An organic radical with 19 nuclei, in a field

An electron spin 1/2 has H = 800 Sᶻ + Σ A S·I (model values, MHz) with 1 × ¹⁴N (I = 1, A = 30), 2 × ²H (I = 1, A = 15), 4 × ¹⁹F (I = 1/2, A = 8), 2 × ¹H (I = 1/2, A = 3), 4 × ²H (I = 1, A = 1) and 6 × ²H (I = 1, A = −20). Bound the lowest energy E at M = Sᶻ + Σ Iᶻ = −13/2, −1/2 and 23/2.

Bounds are rounded outwards (lower ones down, upper ones up), and the pieces' minima and the coefficients in Hψ/ψ are rounded down. Gains and percentages come from the printed bounds.

A star of bonds has no sign problem, so by Perron–Frobenius each group's total spin K is maximal in the lowest state, K = (1, 2, 2, 1, 4, 6). Give each a piece A S·K + βSᶻ − μm, with m = Sᶻ + Kᶻ. These sum to H − μM if Σβ = 800 + 5μ, and then E ≥ μM + the sum of their minima. Their lower Breit–Rabi levels are −A/4 − μm − ½√(A²(K+½)² + 2Aβm + β²), or AK/2 ± β/2 − μm in the stretched states m = ±(K+½). With μ = 0, β = (365, 246, 131, 36, 22, 0) gives E ≥ −198.681 − 138.836 − 73.947 − 19.620 − 13.079 − 60.000 = −504.163 at every M.

Barta's bound is E ≥ min Hψ/ψ for any ψ > 0, with the off-diagonal elements made negative. View a group as 2K qubits with n up, and take ψ = Π zⁿ. To the diagonal energy, flip-flops add −Σ|A|z(2K − n)/2 with the electron up, and −Σ|A|n/(2z) with it down.

M = −13/2. The basis state Sᶻ = −1/2, Kᶻ = (1, 2, 2, −1, −4, −6) gives E ≤ −(800 + 30×1 + 15×2 + 8×2 − 3×1 − 1×4 + 20×6)/2 = −494.5. With μ = −3.76 the minima are:
  A = 30, β = 403.5, at m = 1/2: −7.5 + 1.88 − ½√(45² + 12105 + 403.5²) ≥ −215.943
  A = 15, β = 267.6, at m = 3/2: −3.75 + 5.64 − ½√(37.5² + 12042 + 267.6²) ≥ −143.934
  A = 8, β = 144.5, at m = 3/2: −2 + 5.64 − ½√(20² + 3468 + 144.5²) ≥ −75.018
  A = 3, β = 1.3, at m = −3/2 (stretched): 1.5 − 0.65 − 5.64 ≥ −4.790
  A = 1, β = 0.9, at m = −9/2 (stretched): 2 − 0.45 − 16.92 ≥ −15.370
  A = −20, β = −36.6, at m = −11/2: 5 − 20.68 − ½√(130² − 8052 + 36.6²) ≥ −66.147
So E ≥ −215.943 − 143.934 − 75.018 − 4.790 − 15.370 − 66.147 + 24.44 = −496.762. With z = (10.6, 10.6, 10.6, 0.521, 0.129, 0.696), Hψ/ψ is at least:
  electron up, Σn = 9: −472.699 + 174n₁ + 87n₂ + 46.4n₃ + 2.281n₄ + 0.564n₅ − 3.04n₆, least at (0, 0, 0, 0, 0, 9): −500.059
  electron down, Σn = 10: −418.5 − 16.416n₁ − 8.208n₂ − 4.378n₃ − 4.38n₄ − 4.376n₅ − 4.368n₆, least at (2, 4, 2, 2, 0, 0): −501.68
So E ≥ −501.68 by Barta. Diagonalizing 2025 states certifies [−495.30508, −495.30507], with ⟨Kᶻ⟩ ≈ (1.00, 2.00, 2.00, −1.00, −4.00, −6.00).

M = −1/2. The basis state Sᶻ = −1/2, Kᶻ = (1, 2, 2, 1, 0, −6) gives E ≤ −(800 + 30×1 + 15×2 + 8×2 + 3×1 + 20×6)/2 = −499.5. With μ = −0.5 the minima are:
  A = 30, β = 358, at m = 1/2: −7.5 + 0.25 − ½√(45² + 10740 + 358²) ≥ −194.953
  A = 15, β = 241, at m = 3/2: −3.75 + 0.75 − ½√(37.5² + 10845 + 241²) ≥ −135.602
  A = 8, β = 129, at m = 3/2: −2 + 0.75 − ½√(20² + 3096 + 129²) ≥ −72.203
  A = 3, β = 36, at m = 1/2: −0.75 + 0.25 − ½√(4.5² + 108 + 36²) ≥ −19.370
  A = 1, β = 39.5, at m = −1/2: −0.25 − 0.25 − ½√(4.5² − 39.5 + 39.5²) ≥ −20.128
  A = −20, β = −6, at m = −13/2 (stretched): −60 + 3 − 3.25 ≥ −60.250
So E ≥ −194.953 − 135.602 − 72.203 − 19.370 − 20.128 − 60.250 + 0.25 = −502.256. With z = (9.9, 9.9, 9.9, 9.9, 8.9, 1), Hψ/ψ is at least:
  electron up, Σn = 15: −519.2 + 163.5n₁ + 81.75n₂ + 43.6n₃ + 16.35n₄ + 4.95n₅, least at (0, 0, 0, 0, 3, 12): −504.35
  electron down, Σn = 16: −418.5 − 16.516n₁ − 8.258n₂ − 4.405n₃ − 1.652n₄ − 0.557n₅, least at (2, 4, 4, 2, 4, 0): −507.716
So E ≥ −507.716 by Barta. Diagonalizing 3807 states certifies [−500.30696, −500.30695], with ⟨Kᶻ⟩ ≈ (1.00, 2.00, 2.00, 1.00, 0.00, −6.00).

M = 23/2. The basis state Sᶻ = −1/2, Kᶻ = (1, 2, 2, 1, 4, 2) gives E ≤ −(800 + 30×1 + 15×2 + 8×2 + 3×1 + 1×4 − 20×2)/2 = −421.5. With μ = 10.5 the minima are:
  A = 30, β = 154.5, at m = 1/2: −7.5 − 5.25 − ½√(45² + 4635 + 154.5²) ≥ −100.115
  A = 15, β = 97, at m = 3/2: −3.75 − 15.75 − ½√(37.5² + 4365 + 97²) ≥ −81.105
  A = 8, β = 51, at m = 3/2: −2 − 15.75 − ½√(20² + 1224 + 51²) ≥ −50.250
  A = 3, β = 15, at m = 1/2: −0.75 − 5.25 − ½√(4.5² + 45 + 15²) ≥ −14.519
  A = 1, β = 8, at m = 7/2: −0.25 − 36.75 − ½√(4.5² + 56 + 8²) ≥ −42.922
  A = −20, β = 527, at m = 5/2: 5 − 26.25 − ½√(130² − 52700 + 527²) ≥ −267.182
So E ≥ −100.115 − 81.105 − 50.250 − 14.519 − 42.922 − 267.182 + 120.75 = −435.343. With z = (9.835, 20.67, 39.63, 107.3, 324, 17.25), Hψ/ψ is at least:
  electron up, Σn = 27: −4818.63 + 162.525n₁ + 162.525n₂ + 162.52n₃ + 162.45n₄ + 162.5n₅ + 162.5n₆, least at (1, 0, 4, 2, 8, 12): −431.125
  electron down, Σn = 28: −418.5 − 16.526n₁ − 7.863n₂ − 4.101n₃ − 1.514n₄ − 0.502n₅ + 9.42n₆, least at (2, 4, 4, 2, 8, 8): −431.092
So E ≥ −431.125 by Barta. Diagonalizing 322 states certifies [−427.2351, −427.2350], with ⟨Kᶻ⟩ ≈ (1.00, 2.00, 2.00, 1.00, 4.00, 2.00).

Each bound's distance from the upper end of E's enclosure, relative to that end's gain below the basis state. The last two bounds optimize a log ψ that is quadratic in the n's:
M | gain | pieces | Barta | quadratic, lower | quadratic, upper
−13/2 | 0.80507 | 181% | 792% | −495.317 (1.5%) | −495.30504 (<0.01%)
−1/2 | 0.80695 | 242% | 918% | −500.433 (16%) | −500.30692 (<0.01%)
23/2 | 5.735 | 141% | 68% | −427.73 (8.6%) | −427.2344 (0.010%)